Boundary terms in a cluster bound for the extended Hubbard model of poly(m-phenylene)

An infinite chain of C6H4 units is modelled by one π orbital on each of the sites A, B, C, D, E, F (carbon). Each cell's bonds, with the far end's cell offset in brackets, are of four types:
  α: A–B, B–C, with t = 2.4
  β: A–F, C–D, with t = 2.4
  γ: D–E, E–F, with t = 2.4
  δ: C–A(1), with t = 2.2
Coordination numbers are 3 for A and C, and 2 for B, D, E and F.

  H = Σ_bonds [−t T_ij + V q_i q_j] + Σ_sites (U/2) q_i²,

with T_ij = Σ_σ (c†_iσ c_jσ + h.c.) and q_i = n_i − 1. Here V = 1 and U = 5. Energies are in eV. There are n = 11/12 electrons per site, or 11/2 per cell (the neutral chain has 6 per cell, so it is doped), and e is the ground-state energy per site.

Take the cluster B0 C0 D0 E0 F0 A1, with sites numbered 1 to 6 in that order. Sites are named by position, so B1 is site B of cell 1. Which equalities between the means of equivalent operators raise its lower bound on e most, once the weights of H's own terms are optimized?

Bounds are rounded outwards (lower ones down, upper ones up). Gaps and percentages come from the printed numbers.

Averaging a ground state over the lattice's symmetries keeps its energy and gives equivalent terms equal means. The equivalent sites are A ~ C and D ~ F. So if a cluster operator h has the same total coefficient, for each type of term, as one cell of H − μ Σ q_i, then 6e + 0.5μ = ⟨h⟩, which is at least the lowest level λ of h over all sectors of particle number and Sᶻ. Each bound has its own best μ, and a cluster's means refer to a mixture of the lowest states of h with the right density. The cluster has the bonds α 12, β 23, γ 34 45, δ 26. Equal weights give
  h = −4.8(T_12 + T_23) − 2.4(T_34 + T_45) − 2.2 T_26 + 2.5(q_1² + q_2² + q_3² + q_4² + q_5² + q_6²) + 2(q_1 q_2 + q_2 q_3) + (q_2 q_6 + q_3 q_4 + q_4 q_5) − μ[(q_1 + q_2 + q_3 + q_4 + q_5 + q_6)],
and e ≥ −2.6653 at μ ≈ −1.01. The largest sector has 400 states. Some of the means that should agree are (uncertified)
  q_2² 0.466, q_6² 0.062;
  q_3² 0.437, q_5² 0.338;
  T_34 0.988, T_45 1.537;
  q_3 q_4 −0.116, q_4 q_5 −0.225;
  q_2 0.010, q_6 −0.008;
  q_3 −0.175, q_5 −0.135.
The optimized weights, at μ = −1.03, round to
  h = −4.8 T_12 − 4.8 T_23 − 2.78 T_34 − 2.02 T_45 − 2.2 T_26 + 4.97 q_2² + 0.03 q_6² + 2.5 q_1² + 4.51 q_3² + 0.49 q_5² + 2.5 q_4² + 2 q_1 q_2 + 2 q_2 q_3 + 2.16 q_3 q_4 − 0.16 q_4 q_5 + q_2 q_6 + 2.02 q_2 + 0.04 q_6 + 1.03 q_1 + 1.86 q_3 + 0.2 q_5 + 1.03 q_4.
With 0, 1, 2, … electrons the lowest levels are about 15.82, 1.77, −8.34, −12.58, −15.403, −15.407, −15.407, −15.21, −14.08, −9.33, −2.97, 10.48, 28.18. The proved minimum gives e ≥ [−15.4070 + 1.03 × 0.5]/6 = −2.4820. A separate certificate, not shown, has less rounded coefficients, and its own minimum over all particle numbers gives −2.4819.

Upper bounds come from trial states. Uncorrelated sites, filled at random so as to minimize just the on-site terms, have energy 187/864. A Hartree–Fock state (local spins up to 0.11, a net spin of 0.04 per site) gives e ≤ −2.1410. Matrix-product states of bond dimension 16, 40 and 100 give e ≤ −2.1766, −2.2379 and −2.2453. A gap is the distance from a lower bound to −2.2453, relative to the energy 187/864 + 2.2453 ≈ 2.4617 gained over the uncorrelated sites.

If operators O₁ and O₂ are equivalent in the lattice, a multiple of O₁ − O₂ may be added to h, and the best one forces ⟨O₁⟩ = ⟨O₂⟩. We write S_i for the spin at i, P_ij = c†_i↑ c†_i↓ c_j↓ c_j↑ + h.c., X_ij = Σ_σ (c†_iσ c_jσ + h.c.)(n_i,−σ − ½), Y_ij = Σ_σ (c†_iσ c_jσ + h.c.)(n_i,−σ − n_j,−σ)², S_ij = ½ c†_i σ c_j + h.c. (σ being the Pauli matrices) and R_kij = c†_k↑ c†_k↓ (c_i↓ c_j↑ + c_j↓ c_i↑) + h.c. For the five types of operator whose means disagree most, among simple ones on up to three orbitals, imposing just the most violated relation gives
  T_13 − T_15, with mean 0.622: e ≥ −2.4653;
  Y_13 − Y_15, with mean 0.307: e ≥ −2.4648;
  q_4² T_13 − q_4² T_15, with mean 0.255: e ≥ −2.4673;
  q_5² T_13 − q_3² T_15, with mean 0.251: e ≥ −2.4674;
  S_5·S_14 − S_3·S_14, with mean 0.179: e ≥ −2.4701.
Each step below makes such trials and keeps the best, reoptimizing all coefficients. An arrow is a translation, and ~ another symmetry.
step | O₁ | O₂ | their sites | ⟨O₁⟩, ⟨O₂⟩ before | both after | lower bound | its rise as a share of the starting gap
1 | Y_13 | Y_15 | B0 D0 ~ B0 F0 | 0.119, −0.188 | 0.031 | −2.4648 | 7.2%
2 | X_13 | X_15 | B0 D0 ~ B0 F0 | 0.074, −0.071 | 0.008 | −2.4564 | 3.6%
3 | T_13 | T_15 | B0 D0 ~ B0 F0 | 0.110, −0.003 | 0.068 | −2.4513 | 2.2%
4 | X_31 | X_51 | D0 B0 ~ F0 B0 | 0.058, −0.056 | 0.025 | −2.4456 | 2.4%
5 | S_1·S_3 | S_1·S_5 | B0 D0 ~ B0 F0 | 0.009, −0.026 | 0.0002 | −2.4438 | 0.8%
6 | X_62 | X_26 | A1 C0 ~ C0 A1 | −0.010, −0.047 | −0.035 | −2.4427 | 0.5%
7 | S_3·S_15 | S_5·S_13 | D0 B0 F0 ~ F0 B0 D0 | −0.012, −0.028 | −0.020 | −2.4423 | 0.2%
8 | S_5·S_34 | S_3·S_45 | F0 D0 E0 ~ D0 E0 F0 | −0.098, −0.108 | −0.102 | −2.4421 | 0.1%
9 | q_3 T_14 | q_5 T_14 | D0 B0 E0 ~ F0 B0 E0 | 0.063, 0.048 | 0.057 | −2.4418 | 0.1%
10 | q_1 q_3 | q_1 q_5 | B0 D0 ~ B0 F0 | 0.007, −0.005 | 0.003 | −2.4415 | 0.1%
11 | P_15 | P_13 | B0 F0 ~ B0 D0 | −0.003, −0.010 | −0.007 | −2.4413 | 0.1%
12 | R_145 | R_134 | B0 E0 F0 ~ B0 D0 E0 | 0.0001, −0.012 | −0.007 | −2.4411 | 0.1%
13 | X_34 | X_54 | D0 E0 ~ F0 E0 | −0.110, −0.117 | −0.112 | −2.4410 | 0.04%
14 | q_4 T_13 | q_4 T_15 | E0 B0 D0 ~ E0 B0 F0 | 0.128, 0.119 | 0.124 | −2.4409 | 0.04%
15 | R_415 | R_413 | E0 B0 F0 ~ E0 B0 D0 | −0.128, −0.134 | −0.132 | −2.4407 | 0.1%

Optimizing the weights of H's terms imposes 6 relations and gives −2.4819. Whole families add to that:
family | more relations | lower bound | share of that gap closed
+ S_k·S_ij | 5 | −2.4579 | 10%
+ q_k² T_ij | 5 | −2.4582 | 10%
+ R_kij | 5 | −2.4628 | 8.1%
+ Y_ij | 2 | −2.4647 | 7.3%
+ T_ij | 1 | −2.4653 | 7.0%
+ q_k S_i·S_j | 5 | −2.4684 | 5.7%
+ q_k T_ij | 5 | −2.4714 | 4.4%
+ q_i q_j² | 6 | −2.4768 | 2.2%
+ X_ij | 6 | −2.4768 | 2.2%
+ S_i·S_j | 2 | −2.4805 | 0.6%
+ q_k² S_i·S_j | 5 | −2.4805 | 0.6%
+ P_ij | 2 | −2.4809 | 0.4%
+ q_k q_i q_j | 1 | −2.4810 | 0.4%
+ q_i q_j | 1 | −2.4816 | 0.1%
+ the families on up to two orbitals together | 22 | −2.4421 | 17%
+ the families on up to three orbitals together | 53 | −2.4400 | 18%
The first eight families' largest mismatches at the optimized weights are S_5·S_14 0.089 against S_3·S_14 −0.090; q_4² T_13 0.105 against q_4² T_15 −0.150; R_314 0.076 against R_514 −0.094; Y_13 0.119 against Y_15 −0.188; T_13 0.255 against T_15 −0.367; q_5 S_1·S_4 0.028 against q_3 S_1·S_4 −0.008; q_5 T_14 0.163 against q_3 T_14 0.006; q_4 q_3² 0.023 against q_4 q_5² −0.005.
The family q_i² q_j², with two relations, gains next to nothing alone and has no row. The last row took 3 s from a warm start, and the 15 chosen relations reach 98% of its gain over their starting point.

The gap 0.1947 of the best bound splits among the terms of H by the difference of their uncertified means:
term | coefficient per site | mean in the bound | in the best trial state | part of the gap
q_i² on A and C | 5/6 | 0.4236 | 0.4188 | −0.0040
q_i² on B | 5/12 | 0.3636 | 0.3913 | 0.0115
T_ij on α bonds | −0.8 | 1.4245 | 1.2012 | 0.1786
q_i q_j on α bonds | 1/3 | −0.2131 | −0.1551 | 0.0193
T_ij on β bonds | −0.8 | 0.9804 | 1.0062 | −0.0206
T_ij on γ bonds | −0.8 | 1.2729 | 1.2837 | −0.0086
T_ij on δ bonds | −11/30 | 0.8550 | 0.7974 | 0.0211
Five smaller terms, not listed, make up −0.0027. These approximate parts add up to 0.1946.

Result: −2.4400 ≤ e ≤ −2.2453 eV, a gap of 7.9%. The lower bound comes from adding the families on up to three orbitals together, by a separate certificate that is not shown. The best mean-field energy found, −2.1410, is too high by 0.1043 to 0.2990.